Glauber dynamics of the Ising model with mixed couplings on the breathing kagome lattice

Every site of the breathing kagome lattice (each site has 2 up-triangle bonds and 2 down-triangle bonds) has a spin + or −. A configuration's weight has a factor 4/3 per up-triangle bond with equal spins and 2/3 per down-triangle bond with equal spins. At rate 1 each site is redrawn given the rest. Bound the generator's least nonzero decay rate Δ, for all large periodic systems whose sides are multiples of 6 cells.

All bounds and ranges are rounded outwards (lower limits down, upper ones up). The percentage width comes from the printed bounds.

Dobrushin's bound. A one-site difference between two coupled copies heals at rate 1. It spreads to a neighbour no faster than its influence, the total variation by which it changes that neighbour's law. So Δ ≥ 1 − Σ influence. Throughout, outside neighbours are treated as independent, even if shared or adjacent, which only adds cases. A site's law, as one neighbour (the partner) changes, with one row for each value of its odds:
other neighbours | odds +:− without the partner | P(+) if the partner is +, − | influence
up-triangle bond:
up-triangle +, down-triangle ++ | 16:27 | 64/145, 4/13 | 252/1885
up-triangle +, down-triangle +− | 4:3 | 16/25, 1/2 | 7/50
up-triangle +, down-triangle −− | 3:1 | 4/5, 9/13 | 7/65
up-triangle −, down-triangle ++ | 1:3 | 4/13, 1/5 | 7/65
up-triangle −, down-triangle +− | 3:4 | 1/2, 9/25 | 7/50
up-triangle −, down-triangle −− | 27:16 | 9/13, 81/145 | 252/1885
down-triangle bond:
up-triangle ++, down-triangle + | 32:27 | 64/145, 16/25 | 144/725
up-triangle ++, down-triangle − | 8:3 | 16/25, 4/5 | 4/25
up-triangle +−, down-triangle + | 2:3 | 4/13, 1/2 | 5/26
up-triangle +−, down-triangle − | 3:2 | 1/2, 9/13 | 5/26
up-triangle −−, down-triangle + | 3:8 | 1/5, 9/25 | 4/25
up-triangle −−, down-triangle − | 27:32 | 9/25, 81/145 | 144/725
Here 1 − (2·0.14 + 2·144/725) gives Δ ≥ 234/725.

Pairs. Minus the generator is a sum H of projectors hₓ = 1 − (conditional average over site x), which commute unless adjacent, so H² ≥ H + Σ{h,h′} over bonds. Also {h,h′} ≥ −c(h + h′), with c the two sites' maximal correlation given the rest. The largest distinct values:
bond | their odds without each other | joint weights | c²
up-triangle | 4:3, 4:3 | [[16,9], [9,9]] | 63²/(25·18·25·18) = 49/2500
down-triangle | 32:27, 32:27 | [[1024,1296], [1296,729]] | 933120²/(2320·2025·2320·2025) = 20736/525625
So the largest c on each bond equals the largest influence, and this gains nothing on Dobrushin.

The coefficient of h may depend on the other sites, which h leaves alone. An exact check shows {h,h′} + ah + a′h′ ≥ 0 with these a, listed by the site's odds without its partner, for partner +, −:
down-triangle bond: 32:27 → 0.2, 0.21; 8:3 → 0.15, 0.21; 27:32 → 0.21, 0.2; 2:3 → 0.2, 0.19; 3:2 → 0.19, 0.2; 3:8 → 0.21, 0.15
up-triangle bond: 16:27 → 0.13, 0.15; 27:16 → 0.15, 0.13; 4:3 → 0.15, 0.14; 3:1 → 0.12, 0.11; 3:4 → 0.14, 0.15; 1:3 → 0.11, 0.12
Over its bonds, a site's a add up, for example, to 2·0.2 + 2·0.13 = 0.66 amid up-triangle ++, down-triangle ++; 0.21 + 0.15 + 2·0.15 = 0.66 amid up-triangle ++, down-triangle +−; 2·0.2 + 0.15 + 0.11 = 0.66 amid up-triangle +−, down-triangle ++; 0.19 + 0.19 + 0.14 + 0.14 = 0.66 amid up-triangle +−, down-triangle +−; 2·0.2 + 0.15 + 0.11 = 0.66 amid up-triangle +−, down-triangle −−; 0.21 + 0.15 + 2·0.15 = 0.66 amid up-triangle −−, down-triangle +−; 2·0.2 + 2·0.13 = 0.66 amid up-triangle −−, down-triangle −−. The largest possible sum is 0.66, so Δ ≥ 0.34.

Clusters. A semidefinite program shares the products in H² among the bonds and the connected sets of k sites, so that each set's Σb{h,h′} + Σah is ≥ 0 for every boundary. Then Δ ≥ 1 − Σa, summed over the sets that contain a site.
k | shapes | boundary cases | Δ ≥ (each a constant) | Δ ≥ (each a depends on the neighbours) | unknowns in the latter | seconds
2 | 2 | 42 | 0.322 | 0.354 | 24 | 0.02
3 | 3 | 206 | 0.529 | 0.5462 | 87 | 0.3
4 | 4 | 786 | 0.535 | 0.5480 | 168 | 6
Without the positive products of non-neighbours, k = 4 gives 0.5473.

Upper bound. Δ ≤ ⟨H²⟩/⟨H⟩ for any test function. Take Σεₓuₓ, with u = 1, −1 on +, − and ε having phases in multiples of π/3 whose differences have mean cosine 1 on up-triangle bonds and −1/2 on down-triangle bonds (averaging over the pattern's symmetric images gives every such bond that mean). With dₓ = hₓuₓ, the ratio is 1 + 2Σ_bonds Re(ε*ε′)⟨dd′⟩/Σ_sites |ε|²⟨d²⟩. Each average lies between its extremes over all boundary conditions of a surrounding patch:
patch | ⟨d²⟩ | ⟨dd′⟩ up-triangle | ⟨dd′⟩ down-triangle | Δ ≤
7 sites (0.01 s) | 0.879 to 0.904 | −0.12 to −0.114 | 0.16 to 0.168 | 0.571
10 sites (0.01 s) | 0.889 to 0.902 | −0.12 to −0.116 | 0.161 to 0.168 | 0.565
14 sites (0.03 s) | 0.894 to 0.899 | −0.119 to −0.117 | 0.163 to 0.167 | 0.559
20 sites (0.7 s) | 0.896 to 0.898 | −0.1184 to −0.1179 | 0.1649 to 0.1654 | 0.5538
Per cell, the last is 1 + (−6·0.1179 − 3·0.1649)/(3·0.898). So 0.5480 ≤ Δ ≤ 0.5538, a width of 1.0% of the upper bound.